Glauber dynamics of the hard-core gas on the square lattice

Every site of the square lattice (each site has 4 neighbours) has a particle (●) or none (○). A configuration's weight has a factor 0 per bond with both ends occupied and 1/5 per particle. At rate 1 each site is redrawn given the rest. Bound the generator's least nonzero decay rate Δ, for all large periodic systems whose sides are multiples of 6 cells.

All bounds and ranges are rounded outwards (lower limits down, upper ones up). The percentage width comes from the printed bounds.

Dobrushin's bound. A one-site difference between two coupled copies heals at rate 1. It spreads to a neighbour no faster than its influence, the total variation by which it changes that neighbour's law. So Δ ≥ 1 − Σ influence. Throughout, outside neighbours are treated as independent, even if shared or adjacent, which only adds cases. A site's law, as one neighbour (the partner) changes, with one row for each value of its odds:
other neighbours | odds ●:○ without the partner | P(●) if the partner is ●, ○ | influence
●●● | 0:1 | 0, 0 | 0
○○○ | 1:5 | 0, 1/6 | 1/6
Here 1 − (4·1/6) gives Δ ≥ 1/3.

Pairs. Minus the generator is a sum H of projectors hₓ = 1 − (conditional average over site x), which commute unless adjacent, so H² ≥ H + Σ{h,h′} over bonds. Also {h,h′} ≥ −c(h + h′), with c the two sites' maximal correlation given the rest. The largest distinct values:
their odds without each other | joint weights | c²
1:5, 1:5 | [[0,1], [1,5]] | 1²/(1·6·1·6) = 1/36
So the largest c equals the largest influence, and this gains nothing on Dobrushin.

Clusters. A semidefinite program shares the products in H² among the bonds and the connected sets of k sites, so that each set's Σb{h,h′} + Σah is ≥ 0 for every boundary. Then Δ ≥ 1 − Σa, summed over the sets that contain a site.
k | shapes | boundary cases | Δ ≥ (each a constant) | Δ ≥ (each a depends on the neighbours) | unknowns in the latter | seconds
2 | 1 | 2 | 0.333 | 0.333 | 1 | 0.01
3 | 1 | 7 | 0.388 | 0.388 | 5 | 0.02
4 | 3 | 23 | 0.434 | 0.434 | 14 | 0.04
5 | 4 | 72 | 0.473 | 0.473 | 36 | 0.2
Without the positive products of non-neighbours, k = 5 gives 0.363.

Upper bound. Δ ≤ ⟨H²⟩/⟨H⟩ for any test function. Take Σεₓuₓ, with u = 1, 0 on ●, ○ and ε alternating in sign. With dₓ = hₓuₓ, the ratio is 1 + 2Σ_bonds Re(ε*ε′)⟨dd′⟩/Σ_sites |ε|²⟨d²⟩. Each average lies between its extremes over all boundary conditions of a surrounding patch:
patch | ⟨d²⟩ | ⟨dd′⟩ | Δ ≤
8 sites (0.01 s) | 0.073 to 0.139 | 0.0079 to 0.0199 | 0.773
10 sites (0.01 s) | 0.073 to 0.127 | 0.0079 to 0.0199 | 0.752
14 sites (0.02 s) | 0.0733 to 0.0946 | 0.0079 to 0.016 | 0.666
20 sites (0.4 s) | 0.081 to 0.0946 | 0.0081 to 0.0105 | 0.658
Per cell, the last is 1 + (−4·0.0081)/(0.0946). So 0.473 ≤ Δ ≤ 0.658, a width of 28% of the upper bound.